Zero-energy scattering off a soft barrier

(a) In three dimensions H = −∇² + V (ħ²/2m = 1), with V = 120 − 40r for r < 1 and V = 0 beyond. The regular zero-energy solution with ℓ = 0 has the radial part 1 − a/r outside. Enclose a.
(b) The regular zero-energy solution with ℓ = 1 has the radial part r(1 − a/r³) outside. The rest is as in (a).
(c) The regular zero-energy solution with ℓ = 2 has the radial part r²(1 − a/r⁵) outside. The rest is as in (a).

Bounds are rounded outwards (lower ones down, upper ones up). Gaps and percentages come from the rounded numbers as printed.

(a) Write that part as f. Then f + Kf = 1, where K takes each rⁿ in Vf to (n + 3 − rⁿ⁺²)/((n + 2)(n + 3)). K is positive for the product (f, g) = ∫Vfg r²dr, and a = (1, (1 + K)⁻¹1). The Born terms are mₖ = (1, Kᵏ1).

m₀ = (1, 1) = 40 − 10 = 30. As K ≥ 0, a ≤ 30.

K1 = 140/3 − 20r² + 10r³/3, so m₁ = (1, K1) = 5600/3 − 1400/3 − 480 + 200 − 400/21 = 23120/21. Schwinger's a ≥ 2(1, g) − (g, (1 + K)g) with constant g gives a ≥ m₀²/(m₀ + m₁) = 30²/(23750/21) = 378/475 > 0.795.

m₂ = (K1, K1) = 784000/9 − 196000/9 − 44800 + 56000/3 + 320000/63 − 4000 + 20000/27 − 400/9 = 7744400/189. The same step on m₀ − a = (1, K(1 + K)⁻¹1) gives a ≤ m₀ − m₁²/(m₁ + m₂) = 30 − (23120/21)²/(7952480/189) < 1.194.

So 0.795 ≤ a ≤ 1.194, a gap of 45% of a itself. Numerically (uncertified) a ≈ 0.8897. On the same scale the lower bound misses it by 11%, and the upper bounds 30.000 and 1.194 by 3272% and 34%. The partial sums of the Born series Σ(−1)ᵏmₖ are 30.0, −1071 and 39905, and it diverges, since its terms have begun to grow.

(b) Write that part as rf. Then f + Kf = 1, where K takes each rⁿ in Vf to ((n + 5)/3 − rⁿ⁺²)/((n + 2)(n + 5)). K is positive for the product (f, g) = (1/3)∫Vfg r⁴dr, and a = (1, (1 + K)⁻¹1).

m₀ = (1, 1) = 8 − 20/9 = 52/9. As K ≥ 0, a ≤ 52/9 < 5.778.

K1 = 140/9 − 12r² + 20r³/9, so m₁ = (1, K1) = 1120/9 − 2800/81 − 480/7 + 280/9 − 800/243 = 83560/1701. Schwinger's a ≥ 2(1, g) − (g, (1 + K)g) with constant g gives a ≥ m₀²/(m₀ + m₁) = (52/9)²/(93388/1701) = 14196/23347 > 0.608.

m₂ = (K1, K1) = 156800/81 − 392000/729 − 6400/3 + 78400/81 + 1175680/2187 − 1216/3 + 73600/891 − 4000/729 = 10633376/24057. The same step on m₀ − a = (1, K(1 + K)⁻¹1) gives a ≤ m₀ − m₁²/(m₁ + m₂) = 52/9 − (83560/1701)²/(82706072/168399) < 0.865.

So 0.608 ≤ a ≤ 0.865, a gap of 36% of a itself. Numerically (uncertified) a ≈ 0.7055. On the same scale the lower bound misses it by 14%, and the upper bounds 5.778 and 0.865 by 719% and 23%. The partial sums of the Born series Σ(−1)ᵏmₖ are 5.78, −43.3 and 399, and it diverges, since its terms have begun to grow.

(c) Write that part as r²f. Then f + Kf = 1, where K takes each rⁿ in Vf to ((n + 7)/5 − rⁿ⁺²)/((n + 2)(n + 7)). K is positive for the product (f, g) = (1/5)∫Vfg r⁶dr, and a = (1, (1 + K)⁻¹1).

m₀ = (1, 1) = 24/7 − 1 = 17/7. As K ≥ 0, a ≤ 17/7 < 2.429.

K1 = 28/3 − 60r²/7 + 5r³/3, so m₁ = (1, K1) = 32 − 28/3 − 160/7 + 76/7 − 40/33 = 104/11. Schwinger's a ≥ 2(1, g) − (g, (1 + K)g) with constant g gives a ≥ m₀²/(m₀ + m₁) = (17/7)²/(915/77) = 3179/6405 > 0.496.

m₂ = (K1, K1) = 896/3 − 784/9 − 1280/3 + 608/3 + 667840/4851 − 5200/49 + 6200/273 − 100/63 = 845612/21021. The same step on m₀ − a = (1, K(1 + K)⁻¹1) gives a ≤ m₀ − m₁²/(m₁ + m₂) = 17/7 − (104/11)²/(1044356/21021) < 0.630.

So 0.496 ≤ a ≤ 0.630, a gap of 24% of a itself. Numerically (uncertified) a ≈ 0.5624. On the same scale the lower bound misses it by 12%, and the upper bounds 2.429 and 0.630 by 332% and 12%. The partial sums of the Born series Σ(−1)ᵏmₖ are 2.43, −7.03 and 33.2, and it diverges, since its terms have begun to grow.